A strict-correlation bound on the ground state of three electrons hopping on 8 sites in a row

A finite lattice model has three spin-polarized electrons, at most one per site. The sites are at A 0, B 1, C 2, D 3, E 4, F 5, G 6, H 7. The softened Coulomb pair energy 120/√(r² + 1) is rounded to w = 85, 54, 38, 29, 24, 20, 17 at distances r = 1, 2, 3, 4, 5, 6, 7. An attraction −w to each of B, C and D (−120 on the site itself) gives the rounded site energies v = A −177, B −259, C −290, D −259, E −177, F −121, G −91, H −73. With n_i counting the particles on site i, the Hamiltonian is Ĥ = T + Σ v_i n_i + W, where W is the total repulsion and T hops with amplitude −t = −30 along the bonds AB, BC, CD, DE, EF, FG, GH. E₀ is its lowest eigenvalue.

Bounds are rounded outwards (lower ones down, upper ones up). Gaps come from the printed numbers.

The pair energies are
   B  C  D  E  F  G  H
A 85 54 38 29 24 20 17
B    85 54 38 29 24 20
C       85 54 38 29 24
D          85 54 38 29
E             85 54 38
F                85 54
G                   85

Upper bounds. Without hopping, the best configuration (list of occupied sites) is BCD, with repulsion 85 + 54 + 85 = 224 and site energy −808, so E₀ ≤ −584. A trial vector from diagonalizing 56 states gives E₀ ≤ −629.34, with ⟨n⟩ = A 0.28, B 0.74, C 0.87, D 0.58, E 0.39, F 0.11, G 0.02, H 0.003 (rounding makes them total 2.99). Gaps are relative to the 45.34 that hopping gains.

Lower bounds. For any potential u, Ĥ = (T + Σ (v_i + u_i) n_i) + (W − Σ u_i n_i). The first part describes free fermions, and is at least the sum of its lowest filled levels, which are rounded down here. The second is classical, and is at least its minimum over the 56 configurations.
1. Take u = 0. The filled levels sum to −321.85 − 269.13 − 239.14 = −830.12. The classical minimum is 84, at ADH (tied with AEH). So E₀ ≥ −746.12 (gap 258%).
2. Take u = −v, which leaves bare hopping. The filled levels sum to −56.39 − 45.97 − 30.00 = −132.36. The classical minimum is 224 − 808 = −584, at BCD. So E₀ ≥ −716.36 (gap 192%).
3. Take the mean field of the trial occupations, Σ_{j≠i} w_ij ⟨n_j⟩, rounded and shifted: u = (66, 68, 73, 84, 63, 48, 21, 0). The filled levels sum to −248.31 − 195.12 − 166.04 = −609.47. The classical minimum is 116 − 198 = −82, at ADF. So E₀ ≥ −691.47 (gap 137%).
4. Maximize over u, which is Kohn–Sham theory with the strictly correlated functional, and round: u = (57, 104, 121, 108, 61, 34, 13, 0). The filled levels sum to −208.74 − 171.94 − 144.31 = −524.99. The classical minimum is 177 − 286 = −109, at ACD (tied with BCD, BCE, BDF, BDG and BDH). So E₀ ≥ −633.99 (gap 10%).

Before u is rounded, mixtures of the free ground states and of the classical minima share one density, A 0.31, B 0.69, C 0.78, D 0.56, E 0.44, F 0.17, G 0.05, H 0.01 (uncertified; rounding makes them total 3.01). The determinant of the filled levels is itself a trial state, with energy at most −627.3. The gap of 4.65 has two sources: the trial vector lies 1.37 above step 4's sum of levels and 3.28 above its classical minimum. Eight of the vector's likeliest configurations are
configuration | repulsion W | Σu | W − Σu above its minimum | probability
BCD | 85 + 54 + 85 = 224 | 333 | 0 | 0.321
BCE | 85 + 38 + 54 = 177 | 286 | 0 | 0.240
ACD | 54 + 38 + 85 = 177 | 286 | 0 | 0.134
ACE | 54 + 29 + 54 = 137 | 239 | 7 | 0.082
BCF | 85 + 29 + 38 = 152 | 259 | 2 | 0.056
BDE | 54 + 38 + 85 = 177 | 273 | 13 | 0.050
BDF | 54 + 29 + 54 = 137 | 246 | 0 | 0.028
ACF | 54 + 24 + 38 = 116 | 212 | 13 | 0.017

Changing the hopping, with u optimized anew and each gap relative to that hopping's gain:
t | E₀ ≥, with u = 0 | E₀ ≥, best u | E₀ ≤ | gap
2 | −724.1 | −584.228471 | −584.228351 | 0.053%
5 | −724.7 | −585.42488 | −585.42019 | 0.33%
15 | −729.5 | −596.684 | −596.293 | 3.2%
30 | −746.2 | −633.99 | −629.34 | 10%
50 | −786.3 | −704.21 | −695.81 | 7.5%
200 | −1374.0 | −1336.97 | −1326.63 | 1.4%